Free energy of the spin-½ transverse-field Ising ferromagnet on the hexagonal diamond lattice at T = 2

The infinite hexagonal diamond lattice has sites A, B, C and D in each cell (x,y,z). The bonds are A–B, A–B(−1,0,0), A–B(0,−1,0), A–D(0,0,−1), B–C, C–D, C–D(1,0,0), C–D(0,1,0) and their translates, where a bare letter means cell 0. Each site has Pauli matrices X, Y, Z, and H is the sum of −XᵢXⱼ over bonds and −Zᵢ over sites. Bound f = −T ln tr e^(−H/T) per site.

Bounds are rounded outwards (lower ones down, upper ones up). Gaps and their scale Δ come from the printed numbers, and Δ is rounded up.

Cover the lattice with copies of a tile of N sites. The product of their Gibbs states gives Nf ≤ −T ln tr e^(−H_tile/T) + ⟨cut bonds⟩ (Gibbs–Bogoliubov). For a lower bound, put bonds related by H's symmetries in one class, and divide each coupling in the tile by the share of its class that the tiles keep. H is then the mean of that tiling's symmetric images, and as f is concave in H, Nf is at least the scaled tile's free energy.

The tile 1 = A, 2 = B, 3 = C, 4 = D has these levels.
even number of ↓: −4.759, −2.064, −1, −0.305, 0.305, 1, 2.064, 4.759
odd number of ↓: −4.064, −2.759, −1.695, −1, 1, 1.695, 2.759, 4.064
With them unrounded, the trace is e^(2.38) + e^(2.03) + e^(1.38) + e^(1.03) + e^(0.85) + … ≈ 35.335, and the cut bonds average zero, so f ≤ −1.7824. Scaling 1–2, 3–4 by 3 and 2–3 by 2 makes the trace e^(4.30) + e^(4.25) + e^(2.49) + e^(2.44) + e^(1.05) + … ≈ 178.9, so f ≥ −2.5935.

These are the bounds from the most compact tiles found, with times that leave out that search.
N | bonds kept | f ≥ | f ≤ | time
4 | 3 of 8 | −2.5935 | −1.7824 | <0.01 s
8 | 8 of 16 | −2.4403 | −1.8367 | 0.03 s

Now order the sites by z, then y, then x, then letter. Give each a shield, a few earlier sites, and let h be its bonds to earlier sites plus its field. By strong subadditivity, f is at least the mean over sites of ⟨h⟩ − T[S(site and shield) − S(shield)]. Each term alone is at least −T ln λmax(R), where R is e^(−h/T) traced over the site.
A has the earlier neighbours B(−1,0,0), B(0,−1,0), D(0,0,−1), and R has eigenvalues 2.521 (×6), 5.066 (×2). Its shield then grows by D(0,1,−1).
B has the earlier neighbour A, and R = 2.521. Its shield then grows by D(0,1,−1), B(1,−1,0), D(1,0,−1).
C has the earlier neighbour B, and R = 2.521. Its shield then grows by C(−1,0,0), C(1,−1,0), C(0,−1,0).
D has the earlier neighbours C, C(−1,0,0), C(0,−1,0), and R has eigenvalues 2.521 (×6), 5.066 (×2). Its shield then grows by D(−1,0,0).
So −(1/2) ln(5.066 × 2.521 × 2.521 × 5.066) gives f ≥ −2.55. The Markov entropy decomposition instead minimizes that mean over density matrices that agree wherever their images under H's symmetries overlap, with shields grown to k sites. Its gap to the best tiling's f ≤ −1.8367 is given relative to Δ = 0.850, the most that the best lower bound lets f lie below −T ln 2.
k | unknown averages | f ≥ | gap/Δ | time
1 | 57 | −2.3899 | 65% | 0.2 s
2 | 74 | −2.2984 | 54% | 0.1 s
3 | 160 | −2.2958 | 54% | 0.3 s
4 | 784 | −2.2358 | 47% | 3 s

These are some uncertified averages in the density matrices that attain those bounds, with a dash where none of them holds the sites.
average | k = 1 | k = 2 | k = 4
⟨XX⟩ on A, B | 0.709 | 0.714 | 0.725
⟨XX⟩ on A, D(0,0,−1) | 0.703 | 0.726 | 0.714
⟨Z⟩ on A | 0.271 | 0.271 | 0.280
⟨XX⟩ on B(−1,0,0), B(0,−1,0) | 0.926 | 0.727 | 0.679
⟨XX⟩ on B(−1,0,0), D(0,0,−1) | 0.924 | 0.711 | 0.647
⟨XX⟩ on A, D(0,1,−1) | – | 0.929 | 0.768

With translations as the only lattice symmetry, k = 3 gives −2.3397. For comparison, the high-temperature series −T ln 2 − (3/2)T⁻¹ + (11/12)T⁻³ is no bound. It is set beside the bounds on f here.
T | k = 3 ≥ | tiles ≤ | series
8 | −5.756 | −5.669 | −5.731
4 | −3.225 | −3.015 | −3.133
2 | −2.296 | −1.836 | −2.022
1 | −2.133 | −1.428 | −1.276
1/2 | −2.127 | −1.334 | 3.987